Bottom of the lowest band, from local energies, in a base-centred orthorhombic lattice with space group Cmme

A particle in the infinite continuum has H = −∇² + V, where

V = −0.1 C₁ + 0.2 C₂
C₁ = cos z
C₂ = cos x sin y sin z

The coordinates are the phases bᵢ·r of the conventional cell's reciprocal basis, so ∇² = ∂x² + 1.5∂y² + 0.5∂z², with energies in units of ħ²b₁²/2m. Reciprocal vectors G = (h, j, l) have integer entries with h + j even, and |G|² = h² + 1.5j² + 0.5l². Bound the least energy E₀, which is measured from V's mean.

Bounds are rounded outwards (lower ones down, upper ones up). Percentages come from the printed numbers.

Term by term V ≥ −(0.1×1 + 0.2×1) = −0.3, and subdividing the cell proves V ≥ v = −0.224. To improve on E₀ ≥ −0.224, write H = (∇ + ∇S)†·(∇ + ∇S) + ε, with S real and periodic. Here ε = V + ∇²S − |∇S|² is the local energy of exp(−S). The first term is nonnegative and annihilates exp(−S), so min ε ≤ E₀ ≤ max ε (Barta).

Build S from C₁ and C₂. Each symmetrized wave C below has −∇²C = tC, so its coefficient in ∇Cᵢ·∇Cⱼ is that in CᵢCⱼ times (tᵢ + tⱼ − t)/2.

wave | t | size at most
C₁ | 0.5 | 1
C₂ | 3 | 1
C₃ = cos 2z | 2 | 1
C₄ = cos 2x | 4 | 1
C₅ = cos x sin y sin 2z | 4.5 | 1
C₆ = cos 2x cos 2z | 6 | 1
C₇ = cos 2y | 6 | 1
C₈ = cos 2y cos 2z | 8 | 1
C₉ = cos 2x cos 2y | 10 | 1
C₁₀ = cos 2x cos 2y cos 2z | 12 | 1

C₁² = 1/2 + (1/2) C₃, so |∇C₁|² = 1/4 − (1/4) C₃
C₁C₂ = (1/2) C₅, so ∇C₁·∇C₂ = −(1/4) C₅
C₂² = 1/8 − (1/8) C₃ + (1/8) C₄ − (1/8) C₆ − (1/8) C₇ + (1/8) C₈ − (1/8) C₉ + (1/8) C₁₀, so |∇C₂|² = 3/8 − (1/4) C₃ + (1/8) C₄ − (1/8) C₈ + (1/4) C₉ − (3/8) C₁₀

For S = s₁C₁ + s₂C₂, ε has mean −0.25 s₁² − 0.375 s₂², and its terms include C₁ times −0.1 − 0.5 s₁ and C₂ times 0.2 − 3 s₂.

The coefficients −0.2 and 1/15 would make ∇²S cancel V. Tuned for a term-by-term estimate, S = −0.2 C₁ + 0.067 C₂ gives
ε = −0.011683375 − 0.001 C₂ + 0.01112225 C₃ − 0.000561125 C₄ − 0.0067 C₅ + 0.000561125 C₈ − 0.00112225 C₉ + 0.001683375 C₁₀.
The waves add up to at most 0.02276 in size, so E₀ ≥ −0.0345.

Tuned for the true minimum, S = −0.17 C₁ + 0.065 C₂ gives
ε = −0.008809375 − 0.015 C₁ + 0.005 C₂ + 0.00828125 C₃ − 0.000528125 C₄ − 0.005525 C₅ + 0.000528125 C₈ − 0.00105625 C₉ + 0.001584375 C₁₀.
At (0, 0, π/2), ε ≈ −0.0208, and subdivision proves −0.0236 ≤ ε ≤ 0.016 everywhere.

Since min ε is concave in S, it can be maximized numerically, and then proved by subdivision. The listed waves join S in order of their terms' sizes in the last ε above. The shortfall is measured from the upper end of −0.01146796 ≤ E₀ ≤ −0.01146795, which Ritz's method and a Schur complement give in 702 fully symmetric functions (the ground state is positive, so it has that symmetry).

waves in S | rounded coefficients of C₁, C₂ | E₀ ≥ | relative shortfall | time
C₁ and C₂ | −0.17, 0.065 | −0.0236 | 106% | 62 ms
+ C₃, C₅ | −0.20, 0.067 | −0.0152 | 33% | 0.1 s
+ C₄, C₉, C₁₀ | −0.20, 0.067 | −0.0130 | 13% | 0.5 s
+ C₆, C₇, C₈ | −0.20, 0.067 | −0.0126 | 9.9% | 2.1 s
+ 10 more from the previous row's ε | −0.20, 0.067 | −0.011503 | 0.31% | 0.7 s
+ 20 more from the previous row's ε | −0.20, 0.067 | −0.01146879 | 0.0073% | 1.3 s

Add one wave to C₁ and C₂ and optimize again, for six of the eight others. C₃ with a rounded coefficient of 0.0040 gives E₀ ≥ −0.0172 (removing 53% of the shortfall), C₄ with −0.00024 gives −0.0226 (8.2%), C₈ with 0.00015 gives −0.0226 (8.2%), C₉ with −0.00019 gives −0.0220 (13%) and C₁₀ with 0.00020 gives −0.0217 (16%). C₅ removes little or nothing.

Second-order perturbation theory gives −0.1²×(1/2)/0.5 − 0.2²×(1/8)/3 ≈ −0.011667, which is provably too low, by about 1.7% of |E₀|.